Twelve strictly correlated electrons in an exponential cloud with an exponential core

In continuous three-dimensional space, twelve electrons have a density ρ that is the sum of a part ∝ exp(−2r), holding 0.5, and a part ∝ exp(−0.4r), holding 11.5. Pairs at distance d repel with w = 1/d. V is the least mean repulsion of any plan, a joint distribution of the 12 positions with density ρ.

Bounds on V and on integrals are rounded outwards (lower ones down, upper ones up), and percentages come from the printed numbers unless stated otherwise. The tangent's constant term is rounded down.

For a closed-form bound, project each position stereographically to a unit vector X in four dimensions, with r = 5.4 on the equator. Then 1/d = cc′/|X − X′| for c² = 10.8/(29.16 + r²). By its tangent in |X − X′|² near 1.5², 1/|X − X′| is at least 0.7037 + 0.2963 X·X′. The pair sums are squares of Σc and ΣcX less self-terms, and a mean square is at least the squared mean. With ∫ρc ≥ 4.699, ∫ρc² ≤ 2.013 and |∫ρcX| ≥ 0.27, this gives V ≥ ½[0.7037(4.699² − 2.013) + 0.2963(0.27² − 2.013)] ≥ 6.77.

Upper bounds. The mean number N(r) within r is 1, 2, … at r = 2.09, 3.14, 4.01, 4.83, 5.63, 6.47, 7.37, 8.40, 9.63, 11.2, 13.8. Cut ρ into 2400 thin shells of equal weight, deal them into 200 equally likely configurations, optimize each one's angles and rotate it at random. Placing electrons at N(r) = t, 1 + t, 2 + t, … for 0 < t < 1 gives V ≤ 7.1409, the zigzag t, 2 − t, 2 + t, 4 − t, 4 + t, … gives 7.1165, and annealing the deal gives 7.1127 (8 s).

Lower bounds. Suppose w ≥ g = u(r) + u(r′) + Σ_{l≤L} K_l(r, r′) P_l(cos θ) at all radii and mutual angles θ, where each kernel K_l is positive semidefinite. Summed over all pairs and self-pairs, its term is a sum of squared multipole moments, which average at least those of ρ (zero for l > 0). So V ≥ 11∫ρu + ½∬ρρK₀ − ½Σ∫ρK_l(r, r). A semidefinite program finds g in 20 radial splines, and interval arithmetic checks it everywhere, lowering it slightly where needed. Gaps to the best plan are relative to its repulsion:
L | unknowns | V ≥ | gap | time | g at r = r′ = 6.5
0 | 210 | 5.4868 | 23% | 4 s | 0.0769
1 | 420 | 6.8621 | 3.5% | 6 s | 0.1080 + 0.0438 cos θ
2 | 630 | 7.0591 | 0.75% | 9 s | 0.1175 + 0.0583 cos θ + 0.0177 P₂
3 | 840 | 7.1050 | 0.11% | 8 s | 0.1230 + 0.0685 cos θ + 0.0290 P₂ + 0.0082 P₃
4 | 1050 | 7.1051 | 0.11% | 11 s | 0.1230 + 0.0685 cos θ + 0.0290 P₂ + 0.0082 P₃
Terms of g under 0.00005 in size are left out.

So 7.1051 ≤ V ≤ 7.1127. What follows is uncertified. In the best plan, multipole fluctuations account for 3% of the unrounded gap (l = 0), 3% (l = 1), 8% (l = 2) and 3% (l = 3). The rest is any other l, w − g on the plan's pairs, and discretization.

The bound's derivative approximates the Kantorovich potential v = δV/δρ; a trap −v would balance the repulsion. The last three columns are averages over the best plan, for an electron at r and for the count within r:
r | N(r) | ρ | v − v(19) | r² × outward force | distance to nearest neighbour | count's variance
0.89 | 0.20 | 0.047 | 1.42 | 0.06 | 3.9 | 0.16
1.6 | 0.62 | 0.022 | 1.36 | 0.29 | 3.9 | 0.23
2.9 | 1.75 | 0.0097 | 1.19 | 1.18 | 4.0 | 0.35
4 | 2.98 | 0.0060 | 1.03 | 2.21 | 4.4 | 0.54
5 | 4.22 | 0.0040 | 0.901 | 3.21 | 5.1 | 0.39
6 | 5.45 | 0.0027 | 0.779 | 4.19 | 5.7 | 0.78
7 | 6.60 | 0.0018 | 0.669 | 5.11 | 6.3 | 0.53
8.2 | 7.82 | 0.0011 | 0.553 | 6.08 | 7.0 | 0.55
9.6 | 8.98 | 0.00063 | 0.436 | 7.00 | 8.1 | 0.14
12 | 10.36 | 0.00024 | 0.278 | 8.18 | 9.7 | 0.39
16 | 11.47 | 4.9×10⁻⁵ | 0.0951 | 9.42 | 12 | 0.25
19 | 11.78 | 1.5×10⁻⁵ | 0 | 9.91 | 16 | 0.17

How closely the rounded series for g follow w at r = r′ = 6.5:
θ | w | L = 1 | L = 2 | L = 4
15° | 0.5893 | 0.1503 | 0.1897 | 0.2218
30° | 0.2972 | 0.1459 | 0.1791 | 0.2031
45° | 0.2010 | 0.1390 | 0.1631 | 0.1772
60° | 0.1538 | 0.1299 | 0.1444 | 0.1500
75° | 0.1264 | 0.1193 | 0.1255 | 0.1263
90° | 0.1088 | 0.1080 | 0.1087 | 0.1085
105° | 0.0970 | 0.0967 | 0.0953 | 0.0965
120° | 0.0888 | 0.0861 | 0.0861 | 0.0887
150° | 0.0796 | 0.0701 | 0.0781 | 0.0791
180° | 0.0769 | 0.0642 | 0.0769 | 0.0753

Each program's dual is a relaxed pair distribution. In any plan 12 + 2⟨Σ_{i<j} P_l(cos θ)⟩ is a mean square, but these distributions need to keep it nonnegative only for l ≤ L:
l | L = 1 | L = 2 | L = 4 | plan
1 | 0.1 | 0.2 | 0.3 | 0.3
2 | −47 | 1.5 | 1.2 | 1.9
3 | 26 | −36 | 4 | 4
4 | 51 | 58 | 11 | 14
5 | −4 | −2.1 | 29 | 23
6 | −12 | 34 | 10 | 15

Some of the plan's configurations, as radii and angles from the outermost, with their repulsion before rounding:
18 at 0°, 12 at 159°, 11 at 109°, 8.7 at 87°, 8.6 at 86°, 5.8 at 58°, 5.8 at 57°, 4.7 at 32°, 4.4 at 132°, 4.4 at 131°, 3.3 at 115°, 0.66 at 52°: repulsion 7.10
21 at 0°, 11 at 128°, 11 at 142°, 8.1 at 79°, 8.0 at 79°, 6.6 at 68°, 6.6 at 67°, 4.8 at 15°, 4.3 at 134°, 4.3 at 134°, 2.7 at 99°, 1.1 at 67°: repulsion 7.08
14 at 0°, 14 at 163°, 10 at 99°, 9.0 at 91°, 7.9 at 86°, 7.6 at 82°, 5.3 at 52°, 5.2 at 138°, 4.1 at 33°, 4.1 at 138°, 2.5 at 97°, 1.4 at 84°: repulsion 7.12
20 at 0°, 11 at 132°, 11 at 130°, 7.8 at 123°, 7.0 at 63°, 6.9 at 62°, 6.5 at 58°, 6.4 at 58°, 4.7 at 123°, 2.7 at 122°, 2.6 at 121°, 1.7 at 15°: repulsion 7.10
15 at 0°, 12 at 127°, 12 at 127°, 6.9 at 71°, 6.9 at 71°, 6.9 at 71°, 6.9 at 71°, 5.6 at 136°, 5.6 at 136°, 3.1 at 0°, 2.0 at 108°, 2.0 at 108°: repulsion 7.16